Is LiSK linear or bent?

Let ρ be the departure of the Li–S–K angle of LiSK from 180°, in radians, and model the bend as motion in a whole plane with radius ρ. In cm⁻¹,

H = −0.982∇² + V, V = −80.7ρ² + 97.8ρ⁴ + 79.2ρ⁶.

V was fitted to CCSD(T)/def2-TZVPP energies along a relaxed scan to ρ = 1.4 (rms error 0.7 cm⁻¹), and K = 0.982 comes from the mass-weighted length of that path's inner part; the rounded numbers define H. Its levels E(n, ℓ) have n radial nodes and angular momentum ℓ. Bound γ = 1 − 4[E(0,1) − E(0,0)]/[E(1,0) − E(0,0)], which is −1 for a harmonic linear molecule and +1 for a rigidly bent one. All claims are about this model, not about experiment.

Bounds, including derived ones, are rounded outwards (lower ones down, upper ones up). Slacks come from the printed numbers.

V is lowest, −13.27, at an angle of 148.5°. Put t = ρ². The uncertainty relation in sector ℓ is ⟨−∇²⟩⟨t⟩ ≥ (ℓ + 1)², so a line under V(t) gives a bound. V exceeds its tangent at t = b by (97.8 + 158.4b + 79.2t)(t − b)². For ℓ = 0, b = 0.33 gives −16.34 + 2√(0.982·9.72264), so E(0,0) ≥ −10.2. For ℓ = 1, b = 0.38 gives −22.81 + 4√(0.982·27.93744), so E(0,1) ≥ −1.9. For ℓ = 2, b = 0.43 gives −30.68 + 6√(0.982·47.34024), so E(0,2) ≥ 10.2.

From above, the radial function ρ^p exp(−kt) has ⟨tʲ⟩ = (p + 1)…(p + j)/(2k)ʲ and kinetic energy 2Kk(1 + ℓ²/p), or 2Kk at ℓ = 0. For ℓ = 0, p = 0 and k = 2.85 give kinetic energy 5.60 and ⟨V⟩ = −14.16 + 6.02 + 2.57, so E(0,0) ≤ 0.1. For ℓ = 1, p = 2 and k = 4.93 give kinetic energy 14.524 and ⟨V⟩ = −24.554 + 12.072 + 4.957, so E(0,1) ≤ 7.00. For ℓ = 2, p = 3 and k = 5.47 give kinetic energy 25.067 and ⟨V⟩ = −29.506 + 16.343 + 7.259, so E(0,2) ≤ 19.17.

Barta's bound, the least local energy Hψ/ψ of a nodeless radial function, can follow the shape of V. The function exp(−17.97t)(1 + 0.483t)^38 has local energy

(−1.50835 − 13.093t + 62.4943t² − 141.063t³ + 99.3229t⁴ + 18.4765t⁵)/(1 + 0.483t)²,

which dips to −2.166 at t = 0.16 and −2.150 at t = 0.45. The table gives its minimum, checked by Sturm's theorem, and each bound's slack, which is its distance to the opposite bound in the last row of the final table, relative to the zero-point energy 11.27.

ℓ | Barta's function | bound | slack | slack of the tangent | slack from above
0 | exp(−17.97t)(1 + 0.483t)^38 | −2.17 | 1.5% | 73% | 19%
1 | ρ exp(−21.16t)(1 + 0.34t)^60 | 5.91 | 2.2% | 71% | 7.5%
2 | ρ² exp(−20.67t)(1 + 0.319t)^60 | 17.93 | 5.6% | 74% | 5.4%

E(1,0) has a node, so Barta's bound does not reach it. Write V = −217.9805856 + 313.10736ρ² + (246.696 + 79.2ρ²)(ρ² − 0.94)², and replace the square of R = ρ² − 0.94 by RPR ≤ R², where P projects on N states of the oscillator in front (and likewise for ρR, with ρ times those states), as Bazley and Fox do. That lowers every level and leaves a finite matrix. With Ritz values from above, in N + 2 states:

N | E(0,0) | E(0,1) | E(0,2) | E(1,0) | γ | time
2 | [−42, −1] | [−11, 7] | [14.6, 18.6] | [4, 28] | [−39, 1] | 10 ms
4 | [−2.12, −1.99] | [6.01, 6.16] | [18.45, 18.57] | [25.97, 26.56] | [−0.185, −0.115] | 10 ms
6 | [−2.00043, −1.99989] | [6.1525, 6.1540] | [18.5632, 18.5654] | [26.5310, 26.5356] | [−0.14325, −0.14275] | 10 ms
8 | [−1.9999476, −1.9999385] | [6.153929, 6.153958] | [18.565268, 18.565316] | [26.53496, 26.53511] | [−0.143009, −0.142996] | 20 ms

So in this model LiSK is quasi-linear, on the linear side. Its ground level lies below the barrier to linearity, by about 2.00 cm⁻¹. E(1,0) − E(0,2), which is zero for an oscillator, lies in [7.9696, 7.9699].

Gaps and ratios use the printed bounds unless stated. Intermediate decimals and uncertified values are each rounded from full precision. The verdict uses the row N = 8.